Boundary terms in a cluster bound for the extended Hubbard model on a chain with four-rings and four sites per cell at n = 1

Spin-½ electrons move on an infinite one-dimensional lattice with sites A, B, C and D in each cell. Each cell's bonds, with the far end's cell offset in brackets, are of two types:
  α: A–C
  β: B–C, C–D, C–B(1), C–D(1)
Coordination numbers are 1 for A, 2 for B and D, and 5 for C.

  H = Σ_bonds [−t T_ij + V q_i q_j] + Σ_sites (U/2) q_i²,

with T_ij = Σ_σ (c†_iσ c_jσ + h.c.) and q_i = n_i − 1. Here t = 1, V = 1.5 and U = 5. There is n = 1 electron per site, and e is the ground-state energy per site.

Take the cluster A0 B0 C0 B1 C1 D1, with sites numbered 1 to 6 in that order. Sites are named by position, so B1 is site B of cell 1. Which equalities between the means of equivalent operators raise its lower bound on e most, once the weights of H's own terms are optimized?

Bounds are rounded outwards (lower ones down, upper ones up). Gaps and percentages come from the printed numbers.

Averaging a ground state over the lattice's symmetries keeps its energy and gives equivalent terms equal means. The equivalent sites are B ~ D. So if a cluster operator h has the same total coefficient, for each type of term, as one cell of H, then 4e = ⟨h⟩, which is at least the lowest level λ of h over all sectors of particle number and Sᶻ. Particle–hole symmetry makes a chemical potential unnecessary. A cluster's means refer to the lowest state of h, or to a mixture if there are several. The cluster has the bonds α 13, β 23 34 36 45 56. Equal weights give
  h = −T_13 − 0.8(T_23 + T_34 + T_36 + T_45 + T_56) + 2.5 q_1² + (5/3)(q_2² + q_4² + q_6²) + 1.25(q_3² + q_5²) + 1.5 q_1 q_3 + 1.2(q_2 q_3 + q_3 q_4 + q_3 q_6 + q_4 q_5 + q_5 q_6),
and e ≥ −0.8322. The largest sector has 400 states. Some of the means that should agree are (uncertified)
  q_2² 0.147, q_4² 0.205, q_6² 0.205;
  q_3² 0.360, q_5² 0.308;
  T_23 1.011, T_34 0.542, T_36 0.542, T_45 1.128, T_56 1.128;
  q_2 q_3 −0.121, q_3 q_4 −0.054, q_3 q_6 −0.054, q_4 q_5 −0.140, q_5 q_6 −0.140.
The optimized weights round to
  h = −T_13 − 0.6 T_23 − 2.15(T_34 + T_36)/2 − 1.25(T_45 + T_56)/2 + 2.5 q_1² + 0.75 q_2² + 4.25(q_4² + q_6²)/2 + 2.93 q_3² − 0.43 q_5² + 1.5 q_1 q_3 + 1.33 q_2 q_3 + 4.95(q_3 q_4 + q_3 q_6)/2 − 0.28(q_4 q_5 + q_5 q_6)/2.
With 0, 1, 2, … electrons the lowest levels are about 17.50, 6.27, 0.05, −1.35, −2.25, −2.915, −2.919, −2.915, −2.25, −1.35, 0.05, 6.27, 17.50. The proved minimum gives e ≥ −2.9190/4 ≥ −0.7298.

Upper bounds come from trial states. Uncorrelated sites, filled at random so as to minimize just the on-site terms, have energy 0. A Hartree–Fock state (local spins up to 0.44, a net spin of 0.25 per site) gives e ≤ −0.5500. Matrix-product states of bond dimension 16, 40 and 100 give e ≤ −0.5872, −0.5882 and −0.5883, the last with Sᶻ = 1 per cell. A gap is the distance from a lower bound to −0.5883, relative to the energy 0.5883 gained over the uncorrelated sites.

If operators F and G are equivalent in the lattice, a multiple of F − G may be added to h, and the best one forces ⟨F⟩ = ⟨G⟩. We write S_i for the spin at i, P_ij = c†_i↑ c†_i↓ c_j↓ c_j↑ + h.c., X_ij = Σ_σ (c†_iσ c_jσ + h.c.)(n_i,−σ − ½), Y_ij = Σ_σ (c†_iσ c_jσ + h.c.)(n_i,−σ − n_j,−σ)², S_ij = ½ c†_i σ c_j + h.c. (σ being the Pauli matrices) and R_kij = c†_k↑ c†_k↓ (c_i↓ c_j↑ + c_j↓ c_i↑) + h.c. For the five types of operator whose means disagree most, among simple ones on up to three orbitals, imposing just the most violated relation gives
  X_21 − X_61, with mean 0.080: e ≥ −0.7230;
  S_5·S_46 − S_3·S_46, with mean 0.074: e ≥ −0.7266;
  Y_45 − Y_23, with mean 0.062: e ≥ −0.7264;
  X_12 − X_16, with mean 0.061: e ≥ −0.7250;
  q_4² T_13 − q_2² T_13, with mean 0.060: e ≥ −0.7266.
Each step below makes such trials and keeps the best, reoptimizing all coefficients. An arrow is a translation, and ~ another symmetry.
step | F | G | their sites | ⟨F⟩, ⟨G⟩ before | both after | lower bound | its rise as a share of the starting gap
1 | X_21 | X_61 | B0 A0 ~ D1 A0 | 0.132, 0.052 | 0.075 | −0.7230 | 4.8%
2 | S_5·S_46 | S_3·S_46 | C1 B1 D1 ~ C0 B1 D1 | −0.003, −0.081 | −0.056 | −0.7196 | 2.4%
3 | Y_56 | Y_23 | C1 D1 ~ B0 C0 | 0.711, 0.674 | 0.687 | −0.7183 | 0.9%
4 | R_316 | R_312 | C0 A0 D1 ~ C0 A0 B0 | 0.159, 0.133 | 0.147 | −0.7164 | 1.3%
5 | P_45 | P_23 | B1 C1 → B0 C0 | 0.087, 0.070 | 0.077 | −0.7144 | 1.4%
6 | X_12 | X_16 | A0 B0 ~ A0 D1 | 0.119, 0.069 | 0.086 | −0.7122 | 1.6%
7 | S_3·S_4 | S_4·S_5 | C0 B1 ~ B1 C1 | −0.198, −0.230 | −0.209 | −0.7113 | 0.6%
8 | q_4² T_13 | q_2² T_13 | B1 A0 C0 ~ B0 A0 C0 | 0.147, 0.120 | 0.136 | −0.7107 | 0.4%
9 | S_2·S_3 | S_5·S_6 | B0 C0 ~ C1 D1 | −0.200, −0.220 | −0.208 | −0.7104 | 0.2%
10 | q_6² T_23 | q_2² T_36 | D1 B0 C0 ~ B0 C0 D1 | 0.194, 0.180 | 0.191 | −0.7101 | 0.2%
11 | q_2² S_3·S_4 | q_4² S_2·S_3 | B0 C0 B1 ~ B1 B0 C0 | −0.026, −0.035 | −0.032 | −0.7094 | 0.5%
12 | q_4² T_36 | q_4² T_56 | B1 C0 D1 ~ B1 C1 D1 | 0.101, 0.085 | 0.093 | −0.7090 | 0.3%

Optimizing the weights of H's terms imposes 11 relations and gives −0.7298. Whole families add to that:
family | more relations | lower bound | share of that gap closed
+ q_k² S_i·S_j | 22 | −0.7177 | 8.6%
+ X_ij | 8 | −0.7203 | 6.7%
+ q_k² T_ij | 14 | −0.7233 | 4.6%
+ S_i·S_j | 6 | −0.7240 | 4.1%
+ Y_ij | 4 | −0.7244 | 3.8%
+ S_k·S_ij | 8 | −0.7250 | 3.4%
+ q_i² q_j² | 6 | −0.7269 | 2.0%
+ q_i q_j | 2 | −0.7271 | 1.9%
+ R_kij | 8 | −0.7274 | 1.7%
+ P_ij | 6 | −0.7274 | 1.7%
+ q_k T_ij | 8 | −0.7278 | 1.4%
+ the families on up to two orbitals together | 32 | −0.7086 | 15%
+ the families on up to three orbitals together | 92 | −0.7008 | 20%
The first eight families' largest mismatches at the optimized weights are q_2² S_1·S_3 −0.003 against q_4² S_1·S_3 −0.031; X_21 0.132 against X_61 0.052; q_4² T_13 0.154 against q_2² T_13 0.094; S_3·S_4 −0.190 against S_4·S_5 −0.246; Y_45 0.737 against Y_23 0.675; S_5·S_46 −0.009 against S_3·S_46 −0.083; q_1² q_4² 0.022 against q_1² q_2² 0.012; q_1 q_4 0.003 against q_1 q_2 −0.009.
The last row took 56 s from a warm start, and the twelve chosen relations reach 72% of its gain over their starting point.

The gap 0.1125 of the best bound splits among the terms of H by the difference of their uncertified means:
term | coefficient per site | mean in the bound | in the best trial state | part of the gap
q_i² on A | 0.625 | 0.0852 | 0.1048 | 0.0123
q_i² on B and D | 1.25 | 0.2011 | 0.1385 | −0.0783
q_i² on C | 0.625 | 0.3267 | 0.3137 | −0.0081
T_ij on α bonds | −0.25 | 0.7704 | 0.8877 | −0.0293
q_i q_j on α bonds | 0.375 | −0.0660 | −0.0819 | −0.0060
T_ij on β bonds | −1 | 0.8529 | 0.6826 | 0.1703
q_i q_j on β bonds | 1.5 | −0.0928 | −0.0585 | 0.0515
These approximate parts add up to 0.1124.

Result: −0.7008 ≤ e ≤ −0.5883, a gap of 19%. The lower bound comes from adding the families on up to three orbitals together, by a separate certificate that is not shown. The best mean-field energy found, −0.5500, is too high by 0.0383 to 0.1508.